The vertical singlet–triplet gap of phospholide, by partitioning

Phospholide, C₄H₄P⁻, is the planar ring P–CH–CH–CH–CH, numbered 1 to 5 in that order. The ring atoms lie on a circle in the yz plane, with z pointing from its centre to P1 and numbers increasing from +z towards +y, and outside bonds are radial. Its bonds, and their symmetric copies, are P1–C2 = 1.77, C2–C3 = 1.41, C3–C4 = 1.41 and C–H = 1.09 Å. Ĥ is the Coulomb Hamiltonian of 6 π electrons (38 more are frozen) in 5 orbitals: π₁² π₂² π₃² of Hartree–Fock (RHF) in cc-pVDZ, and the 2 virtual π combinations closest to the STO-3G space. Its rounded integrals define a finite-basis problem, not the continuum one. Energies are in mEh, with totals counted from E(RHF) = −494.510 Eh. The Fock levels are π₁ −271 (26% each on C3 and C4), π₂ −97 (37% each on C2 and C5), π₃ −58 (55% on P1), π₄ 465 (32% on P1) and π₅ 565 (37% each on C3 and C4). Percentages are uncertified weights of orbitals on atoms and, below, of vectors in excitations i → a of the RHF determinant (only the largest are listed). The active orbitals are then relaxed to minimize the mean energy of the two states below (CASSCF), and keep their names.

Bound G = E(triplet) − E(singlet) between the lowest states of each spin in these orbitals (labels in C₂v), from growing sets of perturbatively selected configurations. Bounds are rounded outwards. Widths are taken from the printed bounds; other table entries, intermediate steps and diagnostics use unrounded values.

As an exception, the bounds on G come from the printed bounds on the two energies. The Ritz bound U is rounded up.

Each set starts from the heaviest configuration in its spin's lowest state, as found by an untimed diagonalization. The kept configurations give a Ritz bound U, with residual r. Replacing Ĥ's block among the others by anything smaller gives a lower bound, as a small Schur complement. Two choices are a flat floor q, and a scaled diagonal U + κ(D − U), with D each configuration's mean energy. The best q and κ are found from that whole block, and proved by Cholesky factorizations. For small r, the scaled bound is usually about U − e₂/κ, where e₂ = Σr²/(D − U) is the second-order correction.

The singlet (28 ¹A₁ states) starts from RHF's occupations. Its largest second-order terms are 9.88 (π₂² → π₄²), 9.23 (π₂ π₃ → π₄ π₅) and 6.58 (π₃² → π₄²). With a residual norm of 175.36 and q = 161, the flat bound is 81.76 − √(79.24² + 175.36²) ≈ −110.7.
kept | ms | U | ‖r‖ | q | flat bound | e₂ | κ | scaled bound | state that limits κ
1 | 2 | 2.6 | 175 | 161 | −110.7 | 47.1 | 0.40 | −84.7 | 38% π₃ → π₄
2 | 1 | −7.1 | 160 | 161 | −104.1 | 36.0 | 0.41 | −77.3 | 43% π₃ → π₄
5 | 1 | −19.0 | 132 | 185 | −86.3 | 20.8 | 0.49 | −58.7 | 37% π₃ → π₄
7 | 1 | −27.1 | 115 | 198 | −80.7 | 15.0 | 0.56 | −54.3 | 40% π₃ → π₄
9 | 2 | −34.5 | 81.6 | 200 | −62.8 | 7.49 | 0.58 | −47.9 | 45% π₃ → π₄
13 | 2 | −41.2 | 47.1 | 373 | −46.9 | 2.02 | 0.71 | −44.2 | 29% π₁ π₂ π₃ → π₄² π₅
With 9 kept, the scaled bound is 4.5 under the uncertified −43.359, and the flat one 19. Plain U − e₂ is no bound: with 2 kept it gives −43.1, above that −43.359.

The triplet (24 ³B₂ states) starts from π₂ → π₄. Its largest second-order terms are 14.5 (π₁ → π₅), 9.96 (π₁ π₃ → π₄ π₅) and 6.17 (π₁ π₂ → π₄²). With a residual norm of 154.86 and q = 193, the flat bound is 176.42 − √(16.58² + 154.86²) ≈ 20.6.
kept | ms | U | ‖r‖ | q | flat bound | e₂ | κ | scaled bound | state that limits κ
1 | 2 | 159.9 | 155 | 193 | 20.6 | 50.7 | 0.18 | 44.9 | 68% π₃ → π₅
2 | 1 | 146.1 | 140 | 211 | 35.0 | 32.2 | 0.34 | 77.0 | 68% π₃ → π₅
5 | 1 | 139.0 | 127 | 217 | 43.2 | 23.8 | 0.40 | 88.8 | 65% π₃ → π₅
6 | 1 | 135.8 | 123 | 217 | 44.6 | 20.7 | 0.41 | 91.4 | 65% π₃ → π₅
8 | 1 | 128.2 | 99.5 | 224 | 63.1 | 14.1 | 0.47 | 100.0 | 64% π₃ → π₅
13 | 2 | 116.3 | 41.1 | 231 | 95.5 | 3.65 | 0.56 | 108.8 | 63% π₃ → π₅
With 8 kept, the scaled bound is 12 under the uncertified 111.756, and the flat one 49. Plain U − e₂ is no bound: with 2 kept it gives 113.9, above that 111.756. Ignoring the signs outside the kept 8, as Gershgorin's discs do, would cut κ from 0.47 to 0.27.

Factorizations show that no other symmetry of either spin in this space falls below its bound. Row by row, with the better lower bound, G lies in [42.3, 244.6], [84.1, 223.4], [107.8, 197.7], [118.5, 190.1], [134.5, 176.1] and [150.0, 160.5]. The last is [4.08, 4.37] eV, with a width of 6.8% of the uncertified |G| = 155.1 mEh. In this space the singlet is lower, as row 1 is the first to show.